The ground-state spin of spins 2 on a trivalent cage of 2 triangles, 2 quadrilaterals, 2 pentagons and 2 hexagons

All 12 sites have spin s = 2. H = Σ J Sᵢ·Sⱼ over 18 bonds:
J = 4 on the path 4–5–…–12, 1–2, 1–3, 1–8, 2–3, 2–10, 4–6, 5–11, 7–12, 9–12
J = 1 on 3–4
Without diagonalizing, which total spin from 0 to 24 has the least energy E(S)? M is the total Sᶻ.

Bounds, including those in the coupled state's steps, are rounded outwards (lower ones down, upper ones up). Differences and the percentage come from the printed bounds.

Lieb–Mattis fails on the loop 1–2–3–1, with its 3 antiferromagnetic bonds. A best collinear state turns 3, 5, 6, 8, 10, 12 down and frustrates 1–2, 5–6, for an energy −276 + 2×32 = −212 and |M| = 0.

S(A) sums the spins on the sites A, and a ⊗ b → c gives the sizes of two spins and of their sum. In a coupled state Sᵢ acts as gᵢS(A) (projection theorem), with g = 1 at first. Joining A to B adds the energy K times the product S(A)·S(B), where K = Σ J gᵢgⱼ over the bonds between them:
  Align S(1,9) to 4: g = 1/2.
  Align S(3,10) to 4: g = 1/2.
  Align S(4,7) to 4: g = 1/2.
  Align S(5,12) to 4: g = 1/2.
  S(4,7) with S₆, 4 ⊗ 2 → 2: product (6 − 20 − 6)/2 = −10, K = 2×4×(1/2) = 4, energy −40; g scales by (20 − 10)/6 = 5/3 and −2/3.
  S(1,9) with S(4,6,7), 4 ⊗ 2 → 6: product (42 − 20 − 6)/2 = 8, K = 0, energy 0; g scales by (20 + 8)/42 = 2/3 and 1/3.
  S(1,4,6,7,9) with S₈, 6 ⊗ 2 → 4: product (20 − 42 − 6)/2 = −14, K = 2×4×(1/3) + 4×(5/18) = 34/9, energy −476/9; g scales by (42 − 14)/20 = 7/5 and −2/5.
  S₂ with S(3,10), 2 ⊗ 4 → 2: product (6 − 6 − 20)/2 = −10, K = 2×4×(1/2) = 4, energy −40; g scales by (6 − 10)/6 = −2/3 and 5/3.
  S(1,4,6,7,8,9) with S₁₁, 4 ⊗ 2 → 6: product (42 − 20 − 6)/2 = 8, K = 0, energy 0; g scales by (20 + 8)/42 = 2/3 and 1/3.
  S(1,4,6,7,8,9,11) with S(2,3,10), 6 ⊗ 2 → 4: product (20 − 42 − 6)/2 = −14, K = 4×(−2/3)×(14/45) + 2×4×(14/45)×(5/6) + 1×(7/27)×(5/6) + 4×(1/3)×(5/6) = 2083/810, energy < −36.00; g scales by (42 − 14)/20 = 7/5 and −2/5.
  S(1,2,3,4,6…11) with S(5,12), 4 ⊗ 4 → 0: product (0 − 20 − 20)/2 = −20, K = 2×4×(49/135)×(1/2) + 4×(−196/675)×(1/2) + 4×(98/225)×(1/2) + 2×4×(7/15)×(1/2) = 812/225, energy −3248/45.
So min E ≤ −2×40 − 476/9 − 36.00 − 3248/45 < −241.06, with S = 0. A matrix-product state certifies E(0) ≤ −253.66. Any sector with a lower bound above that is out.

Split H − 16M into solvable pieces, whose minima add up to a lower bound. M′ is a piece's own M:
  3 S₁·S₈ − 4M′ is least at 2 ⊗ 2 → 1: 3×(−5) − 4×1 = −19; likewise S₂·S₁₀, S₅·S₁₁ and S₆·S₇
  S₃·S₄ − 4M′ is least at 2 ⊗ 2 → 3: 0 − 4×3 = −12
  2 S₇·S₈ − 4M′ is least at 2 ⊗ 2 → 1: 2×(−5) − 4×1 = −14; likewise S₁₀·S₁₁
  S₇·S₁₂ − 2M′ is least at 2 ⊗ 2 → 1: −5 − 2×1 = −7; likewise S₈·S₉, S₉·S₁₀ and S₁₁·S₁₂
  S₇·S(6,12) is least at 2 ⊗ 4 → 2: −10; likewise S₈·S(1,9), S₁₀·S(2,9) and S₁₁·S(5,12)
  2 S(1,2,3)² − 12M′ is least at spin 2: 2×6 − 12×2 = −12; likewise S(4,5,6)²
  2 S(7,9)·S(8,12) − 6M′ is least at 4 ⊗ 4 → 2: 2×(−17) − 6×2 = −46; likewise S(9,11)·S(10,12)
Bonds in several pieces get their full J: 3 + 1 = 4 on 1–8; 2×2 = 4 on 7–8, 9–12; 2 + 2×1 = 4 on 7–12 (and bonds equivalent by symmetry). The pieces' fields total 12 + 4 = 16 on 1…6; 6 + 2×4 + 2 = 16 on 7, 8, 10, 11; 2×6 + 2×2 = 16 on 9, 12. Subtract the squares' s(s+1) terms, 72. The sum is −4×19 − 12 − 2×14 − 4×7 − 4×10 − 2×12 − 2×46 − 72 = −372, so at M = S, E(S) ≥ −372 + 16S. That reaches −253.66 at S ≈ 7.40, and excludes S ≥ 8.

A moment bound minimizes ⟨H⟩ requiring only ⟨O†O⟩ ≥ 0 for spin polynomials O of a given degree (at degree 3, scalars and vectors on connected sites), and that S² acts as S(S+1) in the moments used. Optimality adds two facts about a sector's lowest state: ⟨[H, Sᵢ·Sⱼ×Sₖ]⟩ = 0, and ⟨[O, [H, O]]⟩ ≥ 0 for O = Σ c Sᵢ·Sⱼ. Certified bounds on E(S) (costs are for S = 0), with a dash where one wasn't run:
S | multiplets | degree 1 (22 moments, <0.1 s) ≥ | degree 2 (621, 0.7 s) ≥ | + optimality (621, 1 s) ≥ | + degree 3 (2569, 11 s) ≥ | trial ≤
0 | 383,251 | −323.63 | −257.00 | −256.43 | −254.68 | −253.66
1 | 1,106,886 | −321.98 | −255.37 | −254.78 | −253.07 | −251.62
2 | 1,709,566 | −318.67 | −252.00 | – | – | –
3 | 2,134,286 | −313.71 | −246.89 | – | – | –
4 | 2,353,626 | −307.09 | −240.05 | – | – | –
5 | 2,371,666 | −298.82 | −231.46 | – | – | –
6 | 2,219,426 | −288.88 | −221.14 | – | – | –
7 | 1,945,581 | −277.29 | −209.07 | – | – | –
The spins not listed are already excluded.

Degree 1 removes none; degree 2 removes S = 2 to 7; optimality removes none; degree 3 removes S = 1. E(0) is enclosed to 1.02 (0.40% of 253.66). So the ground state has S = 0, as the collinear state suggests. The lowest level of another spin lies between −253.07 + 253.66 = 0.59 and −251.62 + 254.68 = 3.06 higher. In H − hM, no higher spin crosses before h = 0.59.

Uncertified, symmetrized ⟨Sᵢ·Sⱼ⟩ at S = 0 in the last relaxation (trial state in brackets), for one bond of each symmetry class: 0.27 (−0.06) on 1–2, −3.79 (−3.66) on 1–3, −4.46 (−4.36) on 1–8, −3.74 (−3.82) on 3–4, −4.42 (−4.44) on 7–8, −4.20 (−4.20) on 7–12, −4.62 (−4.61) on 9–12.